Bazley's bounds for two electrons in a one-dimensional trap

Two electrons in ℝ have H = ½(p₁² + p₂² + r₁² + r₂²) + V in oscillator units, with V = 3/r at distance r. In effective atomic units that is ω = 1/9. E is the second level with odd relative parity (a triplet) and an unexcited centre of mass.

Bounds are rounded outwards (lower ones down, upper ones up). Gaps and other percentages come from the printed numbers.

Write the state as f(r) times the free r exp(−r²/4). On f, H = 2 + K + V, and means ⟨…⟩ have the weight r² exp(−r²/2). Here Krᵏ = k rᵏ − k(k + 1) rᵏ⁻², so Kr² = −6 + 2r² and Kr⁴ = −20r² + 4r⁴. ⟨Krᵏ⟩ = 0 and ⟨r⟩ = μ = 2√(2/π) ≈ 1.595769 give ⟨r⁻¹⟩ = (1/2)μ, ⟨r²⟩ = 3, ⟨r³⟩ = 4μ, ⟨r⁴⟩ = 15, ⟨r⁵⟩ = 24μ, ⟨r⁶⟩ = 105, ⟨r⁷⟩ = 192μ, ⟨r⁸⟩ = 945 and ⟨r⁹⟩ = 1920μ.

K has eigenfunctions f₀ = 1, f₁ = 1 − (1/3)r² and f₂ = 1 − (2/3)r² + (1/15)r⁴, at 0, 2 and 4, and ⟨f₁²⟩ = ⟨1 − (2/3)r² + (1/9)r⁴⟩ = 1 − 2 + 5/3 = 2/3 and ⟨f₂²⟩ = ⟨1 − (4/3)r² + (26/45)r⁴ − (4/45)r⁶ + (1/225)r⁸⟩ = 1 − 4 + 26/3 − 28/3 + 21/5 = 8/15. If P projects on the first n, Schwarz's inequality gives Bazley's V ≥ P(PV⁻¹P)⁻¹P. K plus this smaller operator is an n × n matrix with all other levels untouched, so its levels are lower bounds. V⁻¹ = r/3 needs
⟨f₀|r|f₀⟩ = ⟨r⟩ = μ
⟨f₀|r|f₁⟩ = ⟨r − (1/3)r³⟩ = μ − (4/3)μ = −(1/3)μ
⟨f₁|r|f₁⟩ = ⟨r − (2/3)r³ + (1/9)r⁵⟩ = μ − (8/3)μ + (8/3)μ = μ
⟨f₀|r|f₂⟩ = ⟨r − (2/3)r³ + (1/15)r⁵⟩ = μ − (8/3)μ + (8/5)μ = −(1/15)μ
⟨f₁|r|f₂⟩ = ⟨r − r³ + (13/45)r⁵ − (1/45)r⁷⟩ = μ − 4μ + (104/15)μ − (64/15)μ = −(1/3)μ
⟨f₂|r|f₂⟩ = ⟨r − (4/3)r³ + (26/45)r⁵ − (4/45)r⁷ + (1/225)r⁹⟩ = μ − (16/3)μ + (208/15)μ − (256/15)μ + (128/15)μ = μ.
Normalized, V⁻¹ ≈ [[0.5319, −0.2172, −0.04856], [−0.2172, 0.7979, −0.2974], [−0.04856, −0.2974, 0.9974]], which is inverted before rounding.
For n = 2, inverting and adding K gives [[2.1150, 0.5756], [0.5756, 3.4100]], with second eigenvalue 2.7625 + √(0.6475² + 0.5756²) ≈ 3.629 < 4, so E − 2 ≥ 3.628.
For n = 3, inverting and adding K gives [[2.2031, 0.7195, 0.3218], [0.7195, 3.6450, 0.5255], [0.3218, 0.5255, 5.1750]], with second eigenvalue 3.693 < 6, so E − 2 ≥ 3.693.

From above, ⟨1/r − (1/3)r⟩ = (1/2)μ − (1/3)μ = (1/6)μ and ⟨1/r − (2/3)r + (1/9)r³⟩ = (1/2)μ − (2/3)μ + (4/9)μ = (5/18)μ give the Ritz matrix [[2.3937, 0.9772], [0.9772, 3.9947]], with second eigenvalue 3.1942 + √(0.8005² + 0.9772²) ≈ 4.457. Here are the bounds on E − 2, with gaps relative to V's shift of this level, about 1.74.
n | lower | upper | gap
2 | 3.628 | 4.458 | 48%
3 | 3.693 | 3.780 | 5.0%
4 | 3.710 | 3.761 | 2.9%
8 | 3.729 | 3.748 | 1.1%
16 | 3.7367 | 3.7441 | 0.43%
32 | 3.7399 | 3.7432 | 0.19%
The last step divides the gap by 0.43/0.19 ≈ 2.3 ≈ 2^1.2, and 85% of the rest is the lower bound's, measured from the middle of the final enclosure. Even functions miss the cusp f′(0)/f(0) = 3/2. Inner projections and Rayleigh–Ritz on 6 powers of r, odd ones included (20 ms), give 3.742705722 ≤ E − 2 ≤ 3.742705779. Altogether 5.742705722 ≤ E ≤ 5.742705779.